An off-centre donor in a flat parabolic dot

The confinement has ω_x = 4 and ω_y = 4. In effective atomic units and without spin, H = ½p² + 8(x − 2)² + 8y² − 1/r. Enclose E, the lowest level with odd parity under y → −y, in the 2D continuum.

Bounds, including intermediate ones, are rounded outwards (lower ones down, upper ones up). Gaps and percentages come from the printed numbers.

Expanded, H = H₀ − 1/r with H₀ = ½p² + 8r² − 32x + 32. Its normal modes have Ω = 4 along x; Ω = 4 along y, with one quantum of 4 for the odd parity. So its spectrum in the sector starts at E₀ = 8.

Dropping the harmonic terms leaves the Coulomb level n = 3/2, so E ≥ −2/9. Giving 0.11p² to the attraction puts its level n = 3/2 at −(2/9)/0.22. Then H₀ − 0.11p² starts at 8·√0.78 ≥ 7.0654. Together, E ≥ 6.0552. From above, the trial function r e^(−λr) with n, abs(m) = 3/2, 1 has ⟨H⟩ = 0.5λ² − (2/3)λ + 32 + 40/λ², and λ = 3.2 gives E ≤ 38.8930.

To prove E ≥ ε, show that H − ε has no negative eigenvalue. For a share t of the kinetic energy, write H − ε = [t(p² + λ²)/2 − 1/r] + W. The bracket is diagonal in the Sturmians, which are Coulomb functions with the common exponent λ and ⟨1/r⟩ = 1. Its entries are tλn − 1, with n = radial nodes + |m| + ½, so only the first few are negative. If W ≥ 0, then W ≥ WP(PWP)⁻¹PW for any projector P (Aronszajn), and with P on a few Sturmians that leaves a finite matrix. For one function φ, with w = ⟨s, Wφ⟩ on each Sturmian s, the determinant changes sign, so that one negative eigenvalue is lifted, if ⟨φ, Wφ⟩ + Σw²/(tλn − 1) < 0. Sturmians left out of a table have w = 0.

Take t = 0.131, λ = 3.5 and ε = 6.65. Then H₀ − 0.0655p² starts at 8·√0.869 ≥ 7.4576. That is at least ε + tλ²/2 = 7.452375, so W ≥ 0. For the single Sturmian φ with n, abs(m) = 3/2, 1,
  Wφ = [4.56225/r + 19.225 + 8r² − 32x]φ.
The table has each operator's element between s and φ at λ = 1. By scaling, w is their sum with the weights 19.225/3.5 ≈ 5.4929, 8/3.5³ ≈ 0.18659 and −32/3.5² ≈ −2.6122, plus 4.56225 for s = φ.
s (n, abs(m)) | overlap | r² | x | w | tλn − 1 | w²/(tλn − 1)
3/2, 1 | 3/2 | 15/2 | 0 | 14.20 | −0.31225 | −645.8
5/2, 1 | −√3/2 | −15√3/2 | 0 | −7.181 | 0.14625 | 352.6
5/2, 2 | 0 | 0 | 5√3/4 | −5.656 | 0.14625 | 218.7
7/2, 1 | 0 | 15√6/4 | 0 | 1.714 | 0.60475 | 4.858
7/2, 2 | 0 | 0 | −√15/4 | 2.529 | 0.60475 | 10.58
9/2, 1 | 0 | −3√10/4 | 0 | −0.4425 | 1.06325 | 0.1842
The last column and ⟨φ, Wφ⟩ = 14.20 add up to −45 < 0. That lifts the bracket's only negative entry, so E ≥ 6.65.

Now P takes all Sturmians with n ≤ N. The upper bound is Rayleigh–Ritz's in the same shells, with its own λ, and both are checked in interval arithmetic.
N | functions | λ | t | lower | upper | gap/binding | seconds, given λ
3/2 | 1 | 3.5 | 0.131 | 6.6 | 39 | 66 | 0.01
5/2 | 3 | 4 | 0.08 | 7.0 | 28 | 43 | 0.01
7/2 | 6 | 4 | 0.062 | 7.2 | 20 | 26 | 0.01
11/2 | 15 | 4 | 0.048 | 7.42 | 12.1 | 9.5 | 0.01
15/2 | 28 | 5 | 0.0314 | 7.48 | 9.1 | 3.3 | 0.02
21/2 | 55 | 5 | 0.03005 | 7.503 | 7.74 | 0.48 | 0.03
29/2 | 105 | 6 | 0.02243 | 7.50586 | 7.5146 | 0.018 | 0.09
41/2 | 210 | 8 | 0.01372 | 7.50589 | 7.506133 | 4.9e-4 | 0.4
57/2 | 406 | 10 | 0.009144 | 7.50611189 | 7.50611234 | 9.1e-7 | 1
The binding energy obeys 0.49388766 ≤ E₀ − E ≤ 0.49388811, and relative gaps use its lower end. The earlier lower bounds fall short of the best upper one by 1560% (free atom), 294% (shared kinetic energy) and 173% (one-function projection).

Keeping only the lowest angular momenta, at N = 41/2 and the same λ, with t searched afresh:
max abs(m) | its weight in ψ at N = 57/2 (uncertified) | lower | upper
1 | 0.0341 | 6.1 | 39
2 | 0.1115 | 6.7 | 27
3 | 0.1801 | 6.9 | 19
4 | 0.2030 | 7.17 | 13.9
5 | 0.1791 | 7.27 | 11.2

The best Ritz function's moments (uncertified), with the first trial's in brackets, are ⟨1/r⟩ ≈ 0.496 (2.13), ⟨x²⟩ ≈ 4.07 (0.122), ⟨y²⟩ ≈ 0.374 (0.366) and ⟨x⟩ ≈ 1.98 (0).

Varying a factor on the confining frequencies:
factor | E₀ | binding at least | at most
0.3 | 2.4 | 0.49109 | 0.49112
0.7 | 5.6 | 0.49226 | 0.49227
1 | 8 | 0.49388 | 0.49389
1.4 | 11.2 | 0.49529 | 0.49534

The sector's lowest level of H + gx is concave in g, and its slope is the mean ⟨x⟩. So the chords between lower bounds at ±g and E ≤ 7.50611234 enclose that mean.
g | lower at g | lower at −g | mean ≥ | ≤
10 | 24.16506087 | −15.50317130 | 1.66 | 2.31
1 | 9.45929589 | 5.48951210 | 1.953 | 2.017
0.1 | 7.70428536 | 7.30730426 | 1.9817 | 1.9881